Eleven impenetrable particles of unequal masses

Point particles of masses 3, 3, 2, 2, 2, 2, 3, 3, 2, 3 and 3 keep that order in a hard box of length 1. H = −Σ(1/mᵢ)∂ᵢ², and ψ vanishes at every contact, so this is a billiard in an 11-simplex. Bound its ground energy E, in units of π².

Bounds are rounded outwards (lower ones down, upper ones up). Percentages come from the printed bounds.

Equal masses m are free fermions with E = 506/m, and adding mass lowers E, so 506/3 ≤ E ≤ 253.

Let s₀, …, s₁₁ be the gaps. Their product φ is positive, and its local energy Hφ/φ, whose minimum is a lower bound (Barta), is 2/(3s₀s₁) + 2/(3s₁s₂) + 1/(s₂s₃) + 1/(s₃s₄) + 1/(s₄s₅) + 1/(s₅s₆) + 2/(3s₆s₇) + 2/(3s₇s₈) + 1/(s₈s₉) + 2/(3s₉s₁₀) + 2/(3s₁₀s₁₁). Apply AM–GM with the weights (8, 5, 7, 7, 7, 7, 6, 6, 8, 5, 8)/74. The resulting monomial is least at s = (8, 13, 12, 14, 14, 14, 13, 12, 14, 13, 13, 8)/148, so π²E ≥ 8×74³/(8¹⁶·12²⁴·13⁵²·14⁸⁴·15¹⁰·16⁸·18¹²·24¹⁶)^(1/74), or E ≥ 124.8.

Dropping the kinetic energy of every (k + 1)-th particle turns it into a wall that may stand anywhere. A block between walls costs e/length², and by Hölder the blocks together cost at least (Σ∛e)³. Unequal blocks are triangles and tetrahedra, certified by finite elements. Their e and all cube roots are rounded down.

k | frozen particles | blocks' masses and e | cost
1 | 1, 3, 5, 7, 9, 11 | (3) 1/3; (2) 1/2; (2) 1/2; (3) 1/3; (3) 1/3 | (0.693 + 0.793 + 0.793 + 0.693 + 0.693)³ ≥ 49.22
1 | 2, 4, 6, 8, 10 | (3) 1/3; (2) 1/2; (2) 1/2; (3) 1/3; (2) 1/2; (3) 1/3 | (0.693 + 0.793 + 0.793 + 0.693 + 0.793 + 0.693)³ ≥ 88.59
2 | 1, 4, 7, 10 | (3, 2) 2.062; (2, 2) 5/2; (3, 2) 2.062; (3) 1/3 | (1.272 + 1.357 + 1.272 + 0.693)³ ≥ 96.95
2 | 2, 5, 8, 11 | (3) 1/3; (2, 2) 5/2; (2, 3) 2.062; (2, 3) 2.062 | (0.693 + 1.357 + 1.272 + 1.272)³ ≥ 96.95
2 | 3, 6, 9 | (3, 3) 5/3; (2, 2) 5/2; (3, 3) 5/3; (3, 3) 5/3 | (1.185 + 1.357 + 1.185 + 1.185)³ ≥ 118.5
3 | 1, 5, 9 | (3, 2, 2) 6.125; (2, 3, 3) 5.427; (3, 3) 5/3 | (1.829 + 1.757 + 1.185)³ ≥ 108.5
3 | 2, 6, 10 | (3) 1/3; (2, 2, 2) 7; (3, 3, 2) 5.427; (3) 1/3 | (0.693 + 1.912 + 1.757 + 0.693)³ ≥ 129.1
3 | 3, 7, 11 | (3, 3) 5/3; (2, 2, 2) 7; (3, 2, 3) 5.325 | (1.185 + 1.912 + 1.746)³ ≥ 113.5
3 | 4, 8 | (3, 3, 2) 5.427; (2, 2, 3) 6.125; (2, 3, 3) 5.427 | (1.757 + 1.829 + 1.757)³ ≥ 152.5

Each particle moves in k of its k + 1 rows, so E ≥ 49.22 + 88.59 ≥ 137.8, E ≥ (96.95 + 96.95 + 118.5)/2 ≥ 156.2 and E ≥ (108.5 + 129.1 + 113.5 + 152.5)/3 ≥ 167.8. From above, try Πsᵃ, with a power a for each gap.

gap | adjacent Σ1/m | a | Σ(1/m)/(2a − 1) | mean s
s₀ | 1/3 | 5/4 | 2/9 | 3.5/48.5 = 0.072
s₁ | 1/3 + 1/3 = 2/3 | 3/2 | 1/3 | 4/48.5 = 0.082
s₂ | 1/3 + 1/2 = 5/6 | 3/2 | 5/12 | 4/48.5 = 0.082
s₃ | 1/2 + 1/2 = 1 | 7/4 | 2/5 | 4.5/48.5 = 0.093
s₄ | 1/2 + 1/2 = 1 | 7/4 | 2/5 | 4.5/48.5 = 0.093
s₅ | 1/2 + 1/2 = 1 | 7/4 | 2/5 | 4.5/48.5 = 0.093
s₆ | 1/2 + 1/3 = 5/6 | 3/2 | 5/12 | 4/48.5 = 0.082
s₇ | 1/3 + 1/3 = 2/3 | 3/2 | 1/3 | 4/48.5 = 0.082
s₈ | 1/3 + 1/2 = 5/6 | 3/2 | 5/12 | 4/48.5 = 0.082
s₉ | 1/2 + 1/3 = 5/6 | 3/2 | 5/12 | 4/48.5 = 0.082
s₁₀ | 1/3 + 1/3 = 2/3 | 3/2 | 1/3 | 4/48.5 = 0.082
s₁₁ | 1/3 | 5/4 | 2/9 | 3.5/48.5 = 0.072

With Σ(2a + 1) = 48.5 and the fourth column's sum, Dirichlet's integral gives π²E ≤ 47.5×46.5×(194/45)/4. A polynomial factor improves on it:

degree | terms | E ≤ | excess over 168.6 | time
0 | 1 | 241.2 | 43% | 10 ms
1 | 12 | 238.6 | 42% | 10 ms
2 | 78 | 223.2 | 32% | 20 ms
3 | 364 | 218.5 | 30% | 0.4 s

So 168.6 ≤ E ≤ 218.5, where the lower bound is the equal-mass one, which no later step beats. The last trial state has the mean gaps (0.064, 0.081, 0.087, 0.093, 0.094, 0.094, 0.087, 0.082, 0.087, 0.087, 0.081, 0.064), which as rounded add up to 1.001.